Ternary alloy on the kagome lattice: how to share the energy among clusters

The infinite kagome lattice consists of the integer points (x, y) with x and y not both even, with metric R² = x² + xy + y². Each site holds an atom X, Y or Z. An X or Y has the energy −μ, and a pair of them has V, labelled by its symmetry class and species. Z has no energy.

class | R² | example | pairs per site
1 | 1 | (1,0) to (0,1) | 2
2 | 3 | (−1,0) to (0,1) | 2

Bound the ground-state energy per site, E₀, for (V₁_XX, V₁_YY, V₁_XY, V₂_XX, V₂_YY, V₂_XY, μ_X, μ_Y) = (5, 3, 1, 2, 2, −2, 5, 5), (6, 4, 4, 4, 3, −2, 10, 18) and (3, 2, −1, −1, 1, −2, 4, 1).

With θ and P the fractions of sites and of ordered pairs that hold those species, the energy per site is E = 2V₁_XX P₁_XX + 2V₁_YY P₁_YY + 4V₁_XY P₁_XY + 2V₂_XX P₂_XX + 2V₂_YY P₂_YY + 4V₂_XY P₂_XY − μ_X θ_X − μ_Y θ_Y. If a cluster's energy ε averages to E over its symmetry images, then E₀ ≥ min ε. Equal shares divide each coefficient by the number of such terms in the cluster. Optimized shares, from a linear program, move weight between terms that are congruent under the lattice's symmetries. Consistent marginals also allow differences of congruent products that are not in H, which average to zero too. Every bound is checked exactly on all states. The clusters need not be nested, and a site's letter also stands for its value.

sites | cluster | terms in θ_X, θ_Y, P₁_XX, P₁_YY, P₁_XY, P₂_XX, P₂_YY, P₂_XY | states up to symmetry
4 | a (1,0), b (0,1), c (2,1), d (1,2) | 4, 4, 2, 2, 4, 2, 2, 4 | 27
6 | a (0,−1), b (1,−1), c (−1,0), d (1,0), e (−1,1), f (0,1) | 6, 6, 6, 6, 12, 6, 6, 12 | 92
7 | a (0,−1), b (1,−1), c (−1,0), d (1,0), e (−1,1), f (0,1), g (1,1) | 7, 7, 8, 8, 16, 6, 6, 12 | 1134

The 4-site cluster can be checked by hand. The table below lists its states up to symmetry, with their sums of the terms in θ_X, θ_Y, P₁_XX, P₁_YY, P₁_XY, P₂_XX, P₂_YY, P₂_XY, and their energies.
For (5, 3, 1, 2, 2, −2, 5, 5), equal shares for (θ_X, θ_Y, P₁_XX, P₁_YY, P₁_XY, P₂_XX, P₂_YY, P₂_XY) are (−5/4, −5/4, 5, 3, 1, 2, 2, −2), which gives ε₁ ≥ −7.
For (6, 4, 4, 4, 3, −2, 10, 18), equal shares are (−5/2, −9/2, 6, 4, 4, 4, 3, −2), which gives ε₂ ≥ −10.
For (3, 2, −1, −1, 1, −2, 4, 1), equal shares are (−1, −1/4, 3, 2, −1, −1, 1, −2), which gives ε₃ ≥ −17/2.

abcd | sums of its terms | 4ε₁ | 2ε₂ | 4ε₃
ZZZZ | 0, 0, 0, 0, 0, 0, 0, 0 | 0 | 0 | 0
ZZZX | 1, 0, 0, 0, 0, 0, 0, 0 | −5 | −5 | −4
ZZZY | 0, 1, 0, 0, 0, 0, 0, 0 | −5 | −9 | −1
ZZXX | 2, 0, 1, 0, 0, 0, 0, 0 | 10 | 2 | 4
ZZXY | 1, 1, 0, 0, 1, 0, 0, 0 | −6 | −6 | −9
ZZYY | 0, 2, 0, 1, 0, 0, 0, 0 | 2 | −10 | 6
ZXZX | 2, 0, 0, 0, 0, 1, 0, 0 | −2 | −2 | −12
ZXZY | 1, 1, 0, 0, 0, 0, 0, 1 | −18 | −18 | −13
ZXXZ | 2, 0, 0, 0, 0, 0, 0, 0 | −10 | −10 | −8
ZXXX | 3, 0, 1, 0, 0, 1, 0, 0 | 13 | 5 | −4
ZXXY | 2, 1, 0, 0, 1, 0, 0, 1 | −19 | −15 | −21
ZXYZ | 1, 1, 0, 0, 0, 0, 0, 0 | −10 | −14 | −5
ZXYX | 2, 1, 0, 0, 1, 1, 0, 0 | −3 | −3 | −17
ZXYY | 1, 2, 0, 1, 0, 0, 0, 1 | −11 | −19 | −6
ZYZY | 0, 2, 0, 0, 0, 0, 1, 0 | −2 | −12 | 2
ZYXX | 2, 1, 1, 0, 0, 0, 0, 1 | −3 | −11 | −5
ZYXY | 1, 2, 0, 0, 1, 0, 1, 0 | −3 | −9 | −6
ZYYZ | 0, 2, 0, 0, 0, 0, 0, 0 | −10 | −18 | −2
ZYYX | 1, 2, 0, 0, 1, 0, 0, 1 | −19 | −19 | −18
ZYYY | 0, 3, 0, 1, 0, 0, 1, 0 | 5 | −13 | 9
XXXX | 4, 0, 2, 0, 0, 2, 0, 0 | 36 | 20 | 0
XXXY | 3, 1, 1, 0, 1, 1, 0, 1 | 4 | 0 | −17
XXYY | 2, 2, 1, 1, 0, 0, 0, 2 | −4 | −16 | −6
XYXY | 2, 2, 0, 0, 2, 1, 1, 0 | 4 | 2 | −18
XYYX | 2, 2, 0, 0, 2, 0, 0, 2 | −28 | −20 | −34
XYYY | 1, 3, 0, 1, 1, 0, 1, 1 | −4 | −14 | −7
YYYY | 0, 4, 0, 2, 0, 0, 2, 0 | 20 | −8 | 20

For (5, 3, 1, 2, 2, −2, 5, 5), take species Y at (1,1); species X at (0,1); otherwise species Z, with periods (2,0), (0,2) (3-site cell). Its moments (θ_X, θ_Y, P₁_XX, P₁_YY, P₁_XY, P₂_XX, P₂_YY, P₂_XY) are (1/3, 1/3, 0, 0, 1/6, 0, 0, 1/6), so E₀ ≤ −4. The table gives a lowest state of each cluster under equal shares, and its lower bounds. Gaps, in brackets, are relative to the ordering energy (a uniformly random configuration’s energy minus this one’s), −10/9 + 4 = 26/9. Consistent marginals gain nothing over optimized shares on these clusters. An entry “same” repeats the bound to its left.

sites | lowest state | equal | optimized
4 | XYYX | −7 (104%) | same
6 | ZXYYXZ | −4 | same
7 | ZXYYXZX | −349/84 (5.4%) | −4

So E₀ = −4. On 7 sites equal shares pick ZXYYXZX, which, averaged over the cluster's symmetries, gives ⟨dˣ⟩ = 0 but ⟨gˣ⟩ = 1 (aˣ is 1 if a holds X, and otherwise 0), although these are congruent.

For (6, 4, 4, 4, 3, −2, 10, 18), take species X at (0,1); species Z at (1,1), (0,3); otherwise species Y, with periods (2,0), (−2,4) (6-site cell). Its moments are (1/6, 1/2, 0, 1/6, 1/12, 0, 1/6, 1/6), so E₀ ≤ −25/3. Gaps, in brackets, are relative to the ordering energy, −14/3 + 25/3 = 11/3. Consistent marginals gain nothing over optimized shares on these clusters.

sites | lowest state | equal | optimized
4 | XYYX | −10 (45%) | same
6 | ZXYZYY | −25/3 | same
7 | XYYZYXY | −64/7 (22%) | −25/3

So E₀ = −25/3. On 7 sites equal shares pick XYYZYXY, which gives ⟨dʸ⟩ = 0 but ⟨gʸ⟩ = 1.

For (3, 2, −1, −1, 1, −2, 4, 1), take species Y where x ≡ 0 mod 2; otherwise species X (3-site cell). Its moments are (2/3, 1/3, 1/3, 0, 1/3, 1/3, 0, 1/3), so E₀ ≤ −17/3. Gaps, in brackets, are relative to the ordering energy, −17/9 + 17/3 = 34/9. Consistent marginals gain nothing over optimized shares on these clusters.

sites | lowest state | equal | optimized
4 | XYYX | −17/2 (75%) | same
6 | XXYYXX | −17/3 | same
7 | XYXXYXY | −127/21 (10%) | −17/3

So E₀ = −17/3. On 7 sites equal shares pick XYXXYXY, which gives ⟨aʸdˣ⟩ = 0 but ⟨bʸfˣ⟩ = 1.

The linear programs for the two largest clusters took 0.05 s on 6 sites and 0.6 s on 7 sites.